Exactly solvable pieces for the spin-1 Heisenberg model on a 1/3-depleted simple cubic lattice, J = (1, 1, 1)

Spins 1 sit on an infinite simple cubic lattice with 1/3 of its sites removed. Its 3D cell has four sites (A, B, C1, C2), and B(−1,0,0) is B shifted by (−1,0,0) cells. Each cell's seven bonds form three symmetry classes:
class 1, J₁ = 1: A–B, A–B(−1,0,0), A–B(0,−1,0), A–B(−1,−1,0) (making sheets)
class 2, J₂ = 1: C1–C2 (making dimers)
class 3, J₃ = 1: A–C1, A–C2(0,0,−1) (making three-site paths)
H = Σ J Sᵢ·Sⱼ counts each bond once, with ħ = 1. Bound the ground-state energy per site, e.

Decimal bounds are rounded outwards (lower ones down, upper ones up). Gaps and percentages come from the printed numbers.

Let cₖ be the mean of ⟨S·S⟩ over class k. The classes have 1, 1/4 and 1/2 bonds per site, so e = c₁ + (1/4)c₂ + (1/2)c₃. An operator inequality on a small piece, averaged over its symmetry copies, constrains c₁, c₂ and c₃ in any state. Minimizing e under such constraints gives a lower bound. A piece's sites are numbered as listed, and a sum of spins shares its letter with its quantum number.

Single bonds allow −2 ≤ c₁, c₂, c₃ ≤ 1, so e ≥ −7/2, with the optimum c = (−2, −2, −2).

Stars.
(a) On the two-arm star {C1, A, C2}, K = S₂+S₃ and T = S₁+K give S₁·K = (1/2)T(T+1) − (1/2)K(K+1) − 1, with minimum −3 at (K, T) = (2, 1) (next −2 at (1, 0), then −1 at (1, 1) and (2, 2)). Its bonds 1–3 (class 2) and 1–2 (class 3) give c₂ + c₃ ≥ −3, which the last optimum's −4 violates.
(b) On the four-arm star {A, B, B(−1,0,0), B(0,−1,0), B(−1,−1,0)}, K = S₂+S₃+S₄+S₅ and T = S₁+K give S₁·K = (1/2)T(T+1) − (1/2)K(K+1) − 1, with minimum −5 at (K, T) = (4, 3) (next −4 at (3, 2), then −3 at (2, 1)). Its four bonds of class 1 give 4c₁ ≥ −5, which the last optimum's −8 violates.
(c) On the six-arm star {A, B, C1, B(−1,0,0), B(0,−1,0), C2(0,0,−1), B(−1,−1,0)}, K = S₂+…+S₇ and T = S₁+K give S₁·K = (1/2)T(T+1) − (1/2)K(K+1) − 1, with minimum −7 at (K, T) = (6, 5) (next −6 at (5, 4), then −5 at (4, 3)). Its bonds 1–2, 1–4, 1–5, 1–7 (class 1) and 1–3, 1–6 (class 3) give 4c₁ + 2c₃ ≥ −7, which the last optimum's −12 violates.
By (a), (b) and (c), e = (1/4)(c₂ + c₃) + (1/8)(4c₁) + (1/8)(4c₁ + 2c₃) ≥ −3/4 − 5/8 − 7/8 = −9/4, now at c = (−5/4, −2, −1).

Complete multipartite pieces.
(d) On the square {A, A(1,0,0), B, B(0,−1,0)} (opposite corners first), K = S₁+S₂, L = S₃+S₄ and T = K+L give K·L = (1/2)T(T+1) − (1/2)L(L+1) − (1/2)K(K+1), with minimum −6 at (K, L, T) = (2, 2, 0) (next −5 at (2, 2, 1)). Its four bonds of class 1 give 4c₁ ≥ −6, which the last optimum's −5 satisfies.
They gain nothing, as c = (−5/4, −2, −1) still satisfies the one inequality kept for these pieces.

Trial states give upper bounds.
Put B and C1 down and A and C2 up, reversing with each step along the third axis. Then 4 of 4, 1 of 1 and 2 of 2 bonds are antiparallel, so c = (−1, −1, −1) and e ≤ −7/4 = −1.75.
On each antiparallel bond, with i up and j down, now apply exp(−2iθ SˣᵢSʸⱼ), and write s = sin θ, u = cos θ. These gates commute, and a partner of spin S shortens a site's mean spin by u^(2S). Summing 2S over a site's partners gives m = 12 (A), 8 (B) and 4 (C1, C2). With g = uᵐ⁻¹, a gated bond's ⟨S·S⟩ is multiplied by gᵢgⱼ + s(gᵢ + gⱼ):
  c₁ = −u¹⁸ − su⁷ − su¹¹
  c₂ = −u⁶ − 2su³
  c₃ = −u¹⁴ − su³ − su¹¹
At s = 0.12, c ≈ (−1.10248, −1.19225, −1.13167) and e ≤ −1.9663.

Each row keeps the pieces above it, except in the last column. Gaps run from the exact fractions above to the −1.9663 of the gated state, relative to its magnitude.
pieces added | inequalities kept for these pieces (the strongest for each left side) | e ≥ | gap | e ≥ from these and single bonds
single bonds | 6 | −3.5000 | 78% | −3.5000
stars | 7 | −2.2500 | 14% | −2.2500
complete multipartite pieces | 1 | −2.2500 | 14% | −3.0000
The last column also rests on:
  for complete multipartite pieces, e = (1/4)c₂ + (1/2)c₃ + (1/4)(4c₁) ≥ −1/2 − 1 − 3/2 = −3
Of the inequalities kept in all rows together, four aren't printed above, as no bound in the table needs them.

So −2.2500 ≤ e ≤ −1.9663. The gated state leaves slack 0.6761 in (a), 0.5901 in (b) and 0.3267 in (c). Multiplied by 1/4, 1/8 and 1/8, that is 60%, 26% and 14% of the gap of 0.2837. With e ≤ −1.9663, the inequalities above force −1.250 ≤ c₁ ≤ −0.716; c₂ ≤ −0.865; c₃ ≤ −0.432.